Klein–Gordon levels of a spinless particle in a Coulomb potential with a Gaussian well, from both sides

In the continuum in two dimensions (ħ = c = 1, unit mass), (E − V)²ψ = (1 − ∇²)ψ with V = −0.45/r − 0.3e^(−0.05r²). The less singular solution is taken at r = 0. Bound the lowest positive E for |m| = 1, |m| = 2 and |m| = 3. Errors are relative to the binding energy 1 − E.

Bounds are rounded outwards (lower ones down, upper ones up). Errors come from the printed numbers.

In each sector, and for any φ(r), completing a square gives 1 − ∇² ≥ M = 1 + φ′ + (2|m| + 1)φ/r − φ². A solution needs (E − V)² ≥ M somewhere, and V ≤ 0, so E ≥ inf L with L = V + √M. From above, a trial energy E < 1 is at or above the level once ⟨(E − V)²⟩ ≥ 1 + ⟨p²⟩ in some state, so any reduced radial function u gives E ≤ ⟨V⟩ + √(1 + ⟨p²⟩ − ⟨V²⟩ + ⟨V⟩²). From a simple start, and with coefficients from convex optimization, each step adds the term that does best and can be rounded and proved in interval arithmetic, with near ties going to the shorter formula. A few of the others, picked by rank, are compared with it, using unrounded and uncertified optima. The tables give L at a few radii, the lower bound's error, and the time to round and prove it. Errors are measured from the middle of a validated node count's interval.

Take |m| = 1.
1. With φ = 0.11/r + 0.6, M = 0.2079/r² + 1.668/r + 0.64 and L ≥ 0.758, tightest at r ≈ 2.5.
2. Adding r/(25 + r²) removes 78% of the error. That gain would be 98% as large with r e^(−0.2r) and 34% with 1/(2 + r). With φ = 0.2/r + 0.2 + 4.17r/(25 + r²), M = 0.36/r² + 0.52/r + 0.96 + 15.012/(25 + r²) − 1.668r/(25 + r²) − 25.7289r²/(25 + r²)² and L ≥ 0.7841, tightest at r ≈ 0.80 and 3.2.
3. Adding r e^(−0.5r) removes 77% of the error. That gain would be 96% as large with r/(100 + r²) and 20% with 1/√r. With φ = 0.107/r + 0.43 + 3.3r/(25 + r²) − 0.1665r e^(−0.5r), M = 0.202551/r² + 1.19798/r + 0.8151 − 0.630369e^(−0.5r) + 0.22644r e^(−0.5r) + 12.4938/(25 + r²) − 2.838r/(25 + r²) − 0.02772225r²e^(−r) + 1.0989r²e^(−0.5r)/(25 + r²) − 17.49r²/(25 + r²)² and L ≥ 0.7898, tightest at r ≈ 1.3 and 3.8.
4. Adding r e^(−0.2r) removes 90% of the error. That gain would be 87% as large with r/(4 + r²) and 43% with r/(0.01 + r²). With φ = 0.107/r + 0.36 − 1.4r/(25 + r²) − 0.1747r e^(−0.5r) + 0.29603r e^(−0.2r), φ′ + 3φ/r = 0.214/r² + 1.08/r − 2.8(50 + r²)/(25 + r²)² + 0.08735(r − 8)e^(−0.5r) + 0.059206(20 − r)e^(−0.2r) and L ≥ 0.79133, tightest at r ≈ 0.94, 2.7 and 5.1.
A node count gives 0.791507 < E < 0.791508.
step | L(0.6) | L(1.5) | L(2.6) | L(4.2) | L(7) | error | time
1 | 0.955 | 0.790 | 0.759 | 0.793 | 0.849 | 16% | 40 ms
2 | 0.7897 | 0.7913 | 0.7864 | 0.7896 | 0.8353 | 3.6% | 90 ms
3 | 0.8073 | 0.7901 | 0.7912 | 0.7900 | 0.7952 | 0.82% | 0.2 s
4 | 0.79185 | 0.79146 | 0.79134 | 0.79141 | 0.79369 | 0.085% | 0.3 s
u = r^(3/2) e^(−0.64r) has ⟨p²⟩ = 0.4096, ⟨V⟩ ≈ −0.37827 and ⟨V²⟩ ≈ 0.18094, so the root is about 1.17122 and E ≤ 0.7930 (0.72%). u = r^1.65 e^(−0.698r) has ⟨p²⟩ ≈ 0.4043986, ⟨V⟩ ≈ −0.3784816 and ⟨V²⟩ ≈ 0.1769629, so the root is about 1.1707622 and E ≤ 0.79229 (0.38%). The Schrödinger level, near 0.8182 with its rest mass, is too high by about 13%.

Take |m| = 2.
1. With φ = 0.6/r + 0.4, M = 2.04/r² + 1.52/r + 0.84 and L ≥ 0.909, tightest at r ≈ 3.4.
2. Adding r e^(−0.2r) removes 83% of the error. That gain would be 99.8% as large with r/(25 + r²). With φ = 0.08/r + 0.11 + 0.25r e^(−0.2r), M = 0.3136/r² + 0.5324/r + 0.9879 + 1.46e^(−0.2r) − 0.105r e^(−0.2r) − 0.0625r²e^(−0.4r) and L ≥ 0.9372, tightest at r ≈ 4.7.
3. Adding r/(4 + r²) removes 85% of the error. That gain would be 99% as large with e^(−0.05r). With φ = 0.15/r + 0.16 + 0.256r e^(−0.2r) − 0.49r/(4 + r²), M = 0.5775/r² + 0.752/r + 0.9744 + 1.4592e^(−0.2r) − 0.13312r e^(−0.2r) − 0.065536r²e^(−0.4r) − 2.793/(4 + r²) + 0.1568r/(4 + r²) + 0.25088r²e^(−0.2r)/(4 + r²) + 0.7399r²/(4 + r²)² and L ≥ 0.94204, tightest at r ≈ 4.3 and 8.5.
A node count gives 0.942886 < E < 0.942887.
step | L(2) | L(3.1) | L(4.9) | L(7.5) | L(10) | error | time
1 | 0.9820 | 0.9113 | 0.9292 | 0.9607 | 0.9592 | 59% | 40 ms
2 | 0.9640 | 0.9455 | 0.9373 | 0.9415 | 0.9456 | 10% | 0.1 s
3 | 0.94255 | 0.94286 | 0.94221 | 0.94233 | 0.94312 | 1.5% | 0.2 s
u = r^(5/2) e^(−0.55r) has ⟨p²⟩ = 0.3025, ⟨V⟩ ≈ −0.191636 and ⟨V²⟩ ≈ 0.050727, so the root is about 1.135120 and E ≤ 0.94349 (1.1%). u = r^(5/2) e^(−0.566√(r² + 1)) has ⟨p²⟩ ≈ 0.303481, ⟨V⟩ ≈ −0.192567 and ⟨V²⟩ ≈ 0.050545, so the root is about 1.135790 and E ≤ 0.94323 (0.60%).

Take |m| = 3.
1. With φ = 2/r + 0.08, M = 8/r² + 0.24/r + 0.9936 and L ≥ 0.98995, tightest at r ≈ 24.
2. Adding e^(−0.2r) removes 65% of the error. That gain would be 67% as large with r/√(25 + r²). With φ = 0.3/r + 0.133 + 0.68e^(−0.2r), M = 1.71/r² + 0.8512/r + 0.982311 + 4.352e^(−0.2r)/r − 0.31688e^(−0.2r) − 0.4624e^(−0.4r) and L ≥ 0.99097, tightest at r ≈ 21 and 74.
3. Adding r e^(−0.2r) removes 28% of the error. That gain would be 60% as large with e^(−0.1r). With φ = 0.4/r + 0.1287 + e^(−0.2r) − 0.036r e^(−0.2r), M = 2.24/r² + 0.79794/r + 0.98343631 + 6.2e^(−0.2r)/r − 0.7166e^(−0.2r) + 0.0164664r e^(−0.2r) − e^(−0.4r) + 0.072r e^(−0.4r) − 0.001296r²e^(−0.4r) and L ≥ 0.99112, tightest at r ≈ 18 and 46.
A node count gives 0.9915122 < E < 0.9915123.
step | L(9) | L(18) | L(28) | L(41) | L(60) | error | time
1 | 1.00262 | 0.99069 | 0.99010 | 0.99113 | 0.99241 | 18% | 40 ms
2 | 0.99972 | 0.99111 | 0.99105 | 0.99104 | 0.99098 | 6.4% | 0.1 s
3 | 0.99700 | 0.99113 | 0.99123 | 0.99115 | 0.99118 | 4.6% | 0.2 s
u = r^(7/2) e^(−0.13r) has ⟨p²⟩ = 0.0169, ⟨V⟩ ≈ −0.0167874 and ⟨V²⟩ ≈ 0.0003379, so the root is about 1.0083868 and E ≤ 0.991600 (1.0%). u = r^2.8 e^(−0.11r) has ⟨p²⟩ ≈ 0.0190707, ⟨V⟩ ≈ −0.0178881 and ⟨V²⟩ ≈ 0.0004209, so the root is about 1.0094403 and E ≤ 0.991553 (0.48%).

Without the node counts, the best bounds above put the steps from one of these levels to the next between 0.1497 and 0.1519, and between 0.0478 and 0.0496.